An electron in a plane with charges 6 and −1 at a separation of 0.04: a lower bound from the local energy, built term by term

An electron moves in the xz plane around two fixed point charges on the z axis: A, of charge 6, at z = −0.02, and B, of charge −1, at z = 0.02. Its distances are a from A and b from B. E is the ground-state energy. In atomic units, without the constant Coulomb energy between A and B,
  H = −∇²/2 + V, with V = 1/b − 6/a.
A large variational calculation gives E ≈ −54.4777 (computed), and the continuum starts at 0. The task is to prove a lower bound without a basis set.

The configurations are |a − b| ≤ 0.04 ≤ a + b. Let c = (a² + b² − 0.0016)/(2ab), the cosine of the angle between the directions to A and B. The lowest state is unique and has no nodes, so it is a function of a and b. With Δ = ∇²,
  |∇a|² = 1, |∇b|² = 1, ∇a·∇b = c, Δa = 1/a, Δb = 1/b.

The local energy of φ = exp(−S) is
  W = Hφ/φ = V + ΔS/2 − |∇S|²/2.
For any state ψ of this form, integration by parts gives ⟨ψ|H − W|ψ⟩ = ∫|∇ψ − ψ∇φ/φ|²/2 ≥ 0, so E ≥ inf W (Barta's inequality). Here S must be finite inside the region. It may have cusps, but no kink across a line, which would add a delta function to W. W is concave in the coefficients of S, so optimizing them is a convex problem with one constraint for each configuration, and only a few constraints are active. Adding a multiple of f to S changes W at the rate Δf/2 − ∇S·∇f. It can raise the best bound by at most its coefficient times the sum of these rates, weighted by the active constraints' Lagrange multipliers. Limits are for ε → 0⁺. Where W diverges, the constraint is that its leading coefficient is not negative, and the rates are those of that coefficient. The rates use the printed coefficients. Multipliers and optimized values are only computed. The multipliers add up to 1, apart from those where W diverges, and negligible ones are left out. “Proved” means that W ≥ the bound, with its denominators cleared, was verified rigorously for all configurations by Bernstein subdivision. Proved bounds are rounded down, and the gaps and their percentages come from the bounds and E as printed.

Start with S = αa + βb, for which
  W = (α − 12)/(2a) + (β + 2)/(2b) − α²/2 − β²/2 − αβc.
With β = −1 and α = 12.16, E ≥ −62.3 is proved, which leaves a gap of 7.8 to the computed E.
At the optimum, the active constraints are:
  (1) a = 1/ε, b = 1/ε + 0.04 (far away, on the axis, on the side of A): W → −α²/2 − αβ − β²/2, multiplier 0.73
  (2) a = 0.0115, b = 0.0285 (between A and B, on the side of A): multiplier 0.27
Constraint (2) lies on a = 0.02 + 0.5ℓ, b = 0.02 − 0.5ℓ for some ℓ, where
  W = −(α − β)²/2 + 25(α − 12)/(1 + 25ℓ) + 25(β + 2)/(1 − 25ℓ).

Each new term comes from a scan of simple ones, with constants sized from the variational wave function. Every candidate in turn is added, with all the coefficients roughly optimized, and one is picked by how much of the gap it closes, with a penalty for a long Δf. The other candidates shown are sampled afterwards, favouring those that gain, but leaving out any that beat it or nearly tie. Pairs of the candidates shown are tried too, though some may be skipped. A pair is kept only if it looks clearly better than those tried that include the term picked and have no tiny coefficient. The search also tries dropping a term that it added earlier, or changing any constant in it. These tries are reported only when they are adopted.

Round 1. About 55 candidates are tried for a term γf, including these:
  f = a²/(1/200 + a²), Δf = 4/(1/200 + a²) − 12a²/(1/200 + a²)² + 8a⁴/(1/200 + a²)³.
  f = b/(0.1 + a), Δf = 1/(b(0.1 + a)) − b/(a(0.1 + a)²) − 2c/(0.1 + a)² + 2b/(0.1 + a)³.
  f = (a − b)²/(1/500 + (a − b)²), Δf = 8(1 + 50a − 50b)(1 − 250a² + 500ab − 250b²)(1 − 50a + 50b)/(5ab(1 + 500a² − 1000ab + 500b²)³).
  f = a², Δf = 4. It makes ε²W → −2γ² at a = 1/ε + 0.04, b = 1/ε, so γ = 0.
  f = ab, Δf = a/b + b/a + 2c. It makes ε²W → −2γ² at a = 1/ε + 0.04, b = 1/ε, so γ = 0.
  f = (a − b)²/(3/10000 + (a − b)²).
With all the coefficients optimized again:
  f | rates at (1), (2) | weighted sum | best γ | bound
  a²/(1/200 + a²) | 0, 300 | 81 | 0.042 | −58.9
  b/(0.1 + a) | 0, 310 | 84 | 0.072 | −56.5
  (a − b)²/(1/500 + (a − b)²) | 0, 760 | 210 | 0.0090 | −60.9
  (a − b)²/(3/10000 + (a − b)²) | 0, −3300 | −890 | −0.00025 | −62.0
Keep b/(0.1 + a), so that S = αa + βb + γb/(0.1 + a).
With γ = 0.072, β = −1.66 and α = 12.29, E ≥ −56.5 is proved, which leaves a gap of 2.0.
At the optimum, the active constraints are:
  (1) a = 0.059, b = 0.068 (on the side of A): multiplier 0.87
  (2) a = 1/ε, b = 1/ε + 0.04 (far away, on the axis, on the side of A): W → −α²/2 − αβ − β²/2, multiplier 0.07
  (3) a = 0.011, b = 0.029 (between A and B, on the side of A): multiplier 0.06
  (4) a = ε, b = 0.04 + ε (at A): εW → α/2 − 2γ − 6, multiplier 2

Round 2. About 55 candidates are tried for a term δf, including these:
  f = ln(0.03 + b), Δf = 1/(b(0.03 + b)) − 1/(0.03 + b)².
  f = (a − b)⁴, Δf = 4(a − b)³/a − 4(a − b)³/b + 24(1 − c)(a − b)².
  f = ln(0.1 + a), Δf = 1/(a(0.1 + a)) − 1/(0.1 + a)².
  f = ln(0.09 − a + b), Δf = −1/(a(0.09 − a + b)) + 1/(b(0.09 − a + b)) + 2(c − 1)/(0.09 − a + b)².
  f = a²/(0.1 + a), Δf = 4/(0.1 + a) − 5a/(0.1 + a)² + 2a²/(0.1 + a)³.
With all the coefficients optimized again:
  f | rates at (1), (2), (3), (4) | weighted sum | best δ | bound
  ln(0.03 + b) | −65, 0, 370, 0 | −34 | −0.026 | −55.96
  (a − b)⁴ | 0.00019, 0, 0.0077, −0.00013 | 0.00037 | no gain (meaning under about 1% of what is left to gain)
  ln(0.1 + a) | −36, 0, 250, 5 | −6.3 | no gain
  ln(0.09 − a + b) | −5.2, 0, −190, −3.8 | −24 | −0.055 | −55.18
  a²/(0.1 + a) | 0.89, −11, 13, 0 | 0.78 | 0.098 | −56.44
Keep ln(0.09 − a + b), so that S = αa + βb + γb/(0.1 + a) + δ ln(0.09 − a + b).
With δ = −0.055, γ = 0.058, β = −1.31 and α = 11.81, E ≥ −55.2 is proved, which leaves a gap of 0.72.
At the optimum, the active constraints are:
  (1) a = 0.114, b = 0.074 (on the axis, on the side of B): multiplier 0.65
  (2) a = 0.06, b = 0.067 (on the side of A): multiplier 0.26
  (3) a = 0.0125, b = 0.0275 (between A and B, on the side of A): multiplier 0.09
  (4) a = ε, b = 0.04 + ε (at A): εW → α/2 − 2γ − 50δ/13 − 6, multiplier 4.9
Constraint (1) lies on a = 0.04 + b, where
  W = (β + 20δ + 2)/(2b) + 25(α − 20δ − 12)/(2(1 + 25b)) − 25γb/(2(1 + 25b)(0.14 + b)²) + γ/(2b(0.14 + b)) − γ/(0.14 + b)² + γb/(0.14 + b)³ − (α + β + γ/(0.14 + b) − γb/(0.14 + b)²)²/2.

Round 3. About 50 candidates are tried for a term ηf, including these:
  f = ln(0.05 + ab), Δf = −4(1 − 1250a² − 1250b²)/(125ab(1 + 20ab)²).
  f = a²/(0.03 + a), Δf = 4/(0.03 + a) − 5a/(0.03 + a)² + 2a²/(0.03 + a)³.
  f = ln(a + b), Δf = 1/(625ab(a + b)²).
  f = (a − b)³, Δf = −3a²/b + 21a + 3b²/a − 21b − 12ac + 12bc.
  f = ln(0.06 − a + b), Δf = −1/(a(0.06 − a + b)) + 1/(b(0.06 − a + b)) + 2(c − 1)/(0.06 − a + b)².
  f = ln(0.05 + b²), Δf = 80/(1 + 20b²)².
  f = ln(0.02 + b²), Δf = 200/(1 + 50b²)².
With all the coefficients optimized again:
  f | rates at (1), (2), (3), (4) | weighted sum | best η | bound
  ln(0.05 + ab) | −3.7, 8.1, 2.4, 0.4 | 1.9 | 0.013 | −55.16
  a²/(0.03 + a) | −5.7, −1.1, 25, 0 | −1.7 | −0.077 | −55.11
  ln(a + b) | −110, −140, 1500, 13 | 91 | 0.0011 | −55.12
  (a − b)³ | −0.011, −0.0084, −0.18, 0.0024 | −0.014 | −2.5 | −55.16
  ln(0.06 − a + b) | 120, −16, −290, −5 | 23 | 0.010 | −54.99
  ln(0.05 + b²) | 4.0, 13, 53, 0 | 11 | 0.017 | −55.09
  ln(0.02 + b²) | −0.40, 21, 130, 0 | 17 | 0.0089 | −55.12
Keep ln(0.06 − a + b), so that S = αa + βb + γb/(0.1 + a) + δ ln(0.09 − a + b) + η ln(0.06 − a + b).
With η = 0.01, δ = −0.084, γ = 0.0545, β = −1.183 and α = 11.672, E ≥ −55.01 is proved, which leaves a gap of 0.53.
At the optimum, the active constraints are:
  (1) a = 0.067, b = 0.068 (on the side of A): multiplier 0.743
  (2) a = 1/ε, b = 1/ε + 0.04 (far away, on the axis, on the side of A): W → −α²/2 − αβ − β²/2, multiplier 0.21
  (3) a = 0.0155, b = 0.0245 (between A and B, on the side of A): multiplier 0.04
  (4) a = 0.038, b = 0.002 (between A and B, on the side of B): multiplier 0.007
  (5) a = ε, b = 0.04 + ε (at A): εW → α/2 − 2γ − 50δ/13 − 5η − 6, multiplier 8.4

Round 4. About 50 candidates are tried for a term ζf, including these:
  f = a²/(0.03 + a).
  f = ln(0.05 + b²).
  f = ln(0.03 + a), Δf = 1/(a(0.03 + a)) − 1/(0.03 + a)².
  f = ln(0.02 + b²).
  f = ln(a + b).
With all the coefficients optimized again:
  f | rates at (1), (2), (3), (4), (5) | weighted sum | best ζ | bound
  a²/(0.03 + a) | −2.2, −10, 20, 1.6, 0 | −2.9 | −0.077 | −54.84
  ln(0.05 + b²) | 12, 0, 52, 41, 0 | 11 | 0.0096 | −54.95
  ln(0.03 + a) | −89, 0, 170, −130, 17 | 83 | 0.0035 | −54.80
  ln(0.02 + b²) | 19, 0, 130, 100, 0 | 20 | 0.0033 | −54.97
  ln(a + b) | −130, 0, 1300, 6600, 13 | 110 | 0.0020 | −54.88
Keep ln(0.03 + a), so that S = αa + βb + γb/(0.1 + a) + δ ln(0.09 − a + b) + η ln(0.06 − a + b) + ζ ln(0.03 + a).
With ζ = 0.0035, η = 0.016, δ = −0.105, γ = 0.0461, β = −0.955 and α = 11.425, E ≥ −54.82 is proved, which leaves a gap of 0.34.

In all, S = 11.425a − 0.955b + 0.0461b/(0.1 + a) − 0.105 ln(0.09 − a + b) + 0.016 ln(0.06 − a + b) + 0.0035 ln(0.03 + a)
gives E ≥ −54.82. The gap is 4.4% of the first one, and 0.63% of the binding energy. Optimized, all the terms give −54.80, and leaving out one that was added earlier would give:
  without b/(0.1 + a): −55.76
  without ln(0.09 − a + b): −55.63
  without ln(0.06 − a + b): −55.11